Certified correlations of the spin-½ XX J₁–J₂ chain

Each site n ∈ ℤ has a spin Sₙ of length ½ (ħ = 1), and

H = Σₙ [SˣₙSˣₙ₊₁ + SʸₙSʸₙ₊₁ + SˣₙSˣₙ₊₂ + SʸₙSʸₙ₊₂].

Bound the mean of O = SᶻₙSᶻₙ₊₃, averaged over n, in every ground state, and then other correlations.

Bounds are rounded outwards (lower ones down, upper ones up). Widths come from the printed bounds.

The spectrum of O runs from −0.25 to 0.25. A matrix-product state of bond dimension χ = 48 has energy at most U = −0.3404 per site. A ground state of H is a trial state for H + tΣₙO, so if that operator's energy is at least L(t), then t⟨O⟩ ≥ L(t) − U.

For t = 1, that operator is the sum of the translates of

K = 0.207 (Sˣ₁Sˣ₂ + Sʸ₁Sʸ₂) + 0.293 (Sˣ₂Sˣ₃ + Sʸ₂Sʸ₃) + 0.293 (Sˣ₃Sˣ₄ + Sʸ₃Sʸ₄) + 0.207 (Sˣ₄Sˣ₅ + Sʸ₄Sʸ₅) + 0.344 (Sˣ₁Sˣ₃ + Sʸ₁Sʸ₃) + 0.312 (Sˣ₂Sˣ₄ + Sʸ₂Sʸ₄) + 0.344 (Sˣ₃Sˣ₅ + Sʸ₃Sʸ₅) + 0.5 Sᶻ₁Sᶻ₄ + 0.5 Sᶻ₂Sᶻ₅.

The sectors of K begin at −0.456 for total Sᶻ = ±½, −0.208 for ±3/2 and 0.25 for ±5/2. So ⟨O⟩ ≥ (−0.456 + 0.3404)/1 ≥ −0.116.

For t = −1, take

K = 0.12 (Sˣ₁Sˣ₂ + Sʸ₁Sʸ₂) + 0.26 (Sˣ₂Sˣ₃ + Sʸ₂Sʸ₃) + 0.24 (Sˣ₃Sˣ₄ + Sʸ₃Sʸ₄) + 0.26 (Sˣ₄Sˣ₅ + Sʸ₄Sʸ₅) + 0.12 (Sˣ₅Sˣ₆ + Sʸ₅Sʸ₆) + 0.24 (Sˣ₁Sˣ₃ + Sʸ₁Sʸ₃) + 0.26 (Sˣ₂Sˣ₄ + Sʸ₂Sʸ₄) + 0.26 (Sˣ₃Sˣ₅ + Sʸ₃Sʸ₅) + 0.24 (Sˣ₄Sˣ₆ + Sʸ₄Sʸ₆) − 0.4 Sᶻ₁Sᶻ₄ − 0.2 Sᶻ₂Sᶻ₅ − 0.4 Sᶻ₃Sᶻ₆.

The sectors of K begin at −0.4431 for total Sᶻ = 0, −0.4424 for ±1, −0.323 for ±2 and −0.25 for ±3. So ⟨O⟩ ≤ (−0.444 + 0.3404)/(−1) ≤ 0.104.

Averaged over translations, any state's density matrix on S₁…S₇ has equal marginals on its first and last six spins. Minimizing the energy over all such matrices, at round values of t picked with hindsight from the optimization below, gives:

t | L(t) | ⟨O⟩
−1 | −0.402 | ≤ 0.062
−0.5 | −0.370 | ≤ 0.060
−0.2 | −0.3626 | ≤ 0.111
0.2 | −0.3610 | ≥ −0.103
0.5 | −0.363 | ≥ −0.046
1 | −0.397 | ≥ −0.057

With t optimized for each side, and shown rounded, the interval closes as follows. Each row rests on separate certificates, which are not printed. Widths are fractions of the operator's spectral range.

cluster | L(0) | best t (lower, upper) | ⟨O⟩ | width | time
S₁…S₄ | −0.50001 | 1.25, −1.7 | −0.148 to 0.169 | 63% | 0.06 s
S₁…S₅ | −0.376 | 0.756, −1.5 | −0.108 to 0.128 | 47% | 0.1 s
S₁…S₆ | −0.372 | 0.516, −0.909 | −0.078 to 0.078 | 31% | 0.1 s
S₁…S₇ | −0.362 | 0.62, −0.68 | −0.039 to 0.057 | 19% | 0.3 s

Without any U, S₁…S₇ allows −0.25 to 0.25; with U = −0.24999 (χ = 1), −0.146 to 0.144; with U = −0.302 (χ = 2), −0.093 to 0.099; with U = −0.33 (χ = 4), −0.055 to 0.071.

The same method bounds other means. The last two columns, from the density matrix that gives L(0) and from the trial state, are uncertified.

operator | spectral range | proved on S₁…S₇ | width | at L(0) | trial state
SˣₙSˣₙ₊₁ + SʸₙSʸₙ₊₁ | 1 | −0.122 to 0.010 | 13% | −0.022 | −0.064
SˣₙSˣₙ₊₂ + SʸₙSʸₙ₊₂ | 1 | −0.354 to −0.219 | 14% | −0.340 | −0.277
SᶻₙSᶻₙ₊₁ | 0.5 | −0.068 to 0.027 | 19% | −0.010 | −0.030
SᶻₙSᶻₙ₊₂ | 0.5 | −0.168 to −0.055 | 23% | −0.123 | −0.092
SᶻₙSᶻₙ₊₃ | 0.5 | −0.039 to 0.057 | 19% | 0.004 | 0.012
SˣₙSˣₙ₊₃ + SʸₙSʸₙ₊₃ | 1 | −0.022 to 0.200 | 22% | 0.015 | 0.077
SᶻₙSᶻₙ₊₄ | 0.5 | −0.081 to 0.094 | 35% | 0.008 | 0.001
SˣₙSˣₙ₊₄ + SʸₙSʸₙ₊₄ | 1 | 0.016 to 0.327 | 31% | 0.227 | 0.139
SᶻₙSᶻₙ₊₅ | 0.5 | −0.112 to 0.087 | 40% | 0.004 | −0.009

The signs of ⟨SˣₙSˣₙ₊₁ + SʸₙSʸₙ₊₁⟩, ⟨SᶻₙSᶻₙ₊₁⟩, ⟨SᶻₙSᶻₙ₊₃⟩, ⟨SˣₙSˣₙ₊₃ + SʸₙSʸₙ₊₃⟩, ⟨SᶻₙSᶻₙ₊₄⟩ and ⟨SᶻₙSᶻₙ₊₅⟩ stay open.